An electron in a disc with a magnetic field and a Robin wall: Temple and Lehmann bounds

In effective atomic units, H = ½(−i∇ + A)² acts in the 2D continuum region r < 2, with ∂ψ/∂r = −½ψ at r = 2. The vector potential A_φ = 0.25r describes a uniform field B = 0.5. States go as e^(imφ). Enclose E, the lowest level with m = 0. Levels are counted within that sector.

Bounds, including intermediate ones, are rounded outwards (lower ones down, upper ones up). Gaps come from the printed numbers.

If E < ρ ≤ E₂, the second level, then (H − E)(H − ρ) ≥ 0. That gives Temple's E ≥ ⟨H⟩ − variance/(ρ − ⟨H⟩) whenever ⟨H⟩ < ρ. Here ½(m/r + A_φ)² = 0.03125r². Since 0.03125r² ≥ 0, and the second level without it is at least 2.08, E₂ ≥ 2.080. Rounding down, take ρ = 2.

Put r = 2x and write the radial function as f(x). On 0 < x < 1,
  Hf = [−x f″ − f′ + x³ f]/(8x).
The measure is x dx, and f needs f′(1) = −f(1). The first three basis functions are
  f₁ = 3 − x²,  Hf₁ = 1/2 + (3/8)x² − (1/8)x⁴
  f₂ = 5x² − 3x⁴,  Hf₂ = −5/2 + 6x² + (5/8)x⁴ − (3/8)x⁶
  f₃ = 7x⁴ − 5x⁶,  Hf₃ = −14x² + (45/2)x⁴ + (7/8)x⁶ − (5/8)x⁸
i, j | ⟨fᵢ, fⱼ⟩ | ⟨fᵢ, Hfⱼ⟩ | ⟨Hfᵢ, Hfⱼ⟩
1, 1 | 19/6 | 51/64 | 811/3840
1, 2 | 43/24 | 81/160 | 2027/7680
2, 2 | 79/60 | 63/64 | 24677/13440
1, 3 | 5/4 | 361/960 | 3701/13440
2, 3 | 41/40 | 83/84 | 267571/107520
3, 3 | 179/210 | 463/384 | 779039/161280

Alone, f₁ has ⟨H⟩ = 153/608 ≈ 0.25164 and variance 0.003369. Subtracting 0.003369/1.748 ≈ 0.00193 gives E ≥ 0.24971.
The 2×2 secular equation 98240ε² − 240880ε + 54081 = 0 has roots 0.25001 and 2.2020 (rounded up), so E ≤ 0.25001. Lehmann's vector, which maximizes the Temple bound, is near
  f = 13f₁ − f₂ = 39 − 18x² + 3x⁴,
  Hf = 9 − (9/8)x² − (9/4)x⁴ + (3/8)x⁶,
with ⟨H⟩ = 6533/26128 ≈ 0.25003827 and variance 7.791e-5. Subtracting 7.791e-5/1.750 ≈ 0.00004452 gives E ≥ 0.2499937.
The 3×3 secular equation ε³ − 9.68925ε² + 17.9168ε − 3.88925 ≈ 0 has roots 0.25001, 2.1278 and 7.3116 (rounded up), so E ≤ 0.25001. Lehmann's vector is near
  f = 111f₁ − 11f₂ + f₃ = 333 − 166x² + 40x⁴ − 5x⁶,
  Hf = 83 − (307/8)x² + (7/4)x⁴ + 5x⁶ − (5/8)x⁸,
with ⟨H⟩ ≈ 0.2500000106 and variance 1.277e-7. Subtracting 1.277e-7/1.750 ≈ 0.0000000730 gives E ≥ 0.2499999376.

The gap is given relative to Δ = E₂ − E ≈ 1.88:
functions | Ritz upper | Temple with Ritz's vector | Lehmann lower | gap/Δ | seconds
1 | 0.2517 | 0.2497 | 0.2497 | 0.0011 | 0.001
2 | 0.250006 | 0.249981 | 0.249994 | 6.4e-6 | 0.002
3 | 0.250000008 | 0.249999918 | 0.249999942 | 3.5e-8 | 0.003

The lower bound that each floor gives, with three functions (the last is min Hψ/ψ for a polynomial with one node):
floor | ρ | Lehmann
potential's minimum | 2.08 | 0.2499999502
local energy | 2.12 | 0.2499999732
That improves the best lower bound to 0.2499999732.

Local-energy bounds on the lowest level at five values of m:
m | lower | upper
1 | 1.0430 | 1.0431
0 | 0.2499 | 0.2501
−1 | 0.5430 | 0.5431
−2 | 1.1267 | 1.1268
−3 | 1.9949 | 1.9950
So E lies below every level of m = 1, −1, −2 and −3.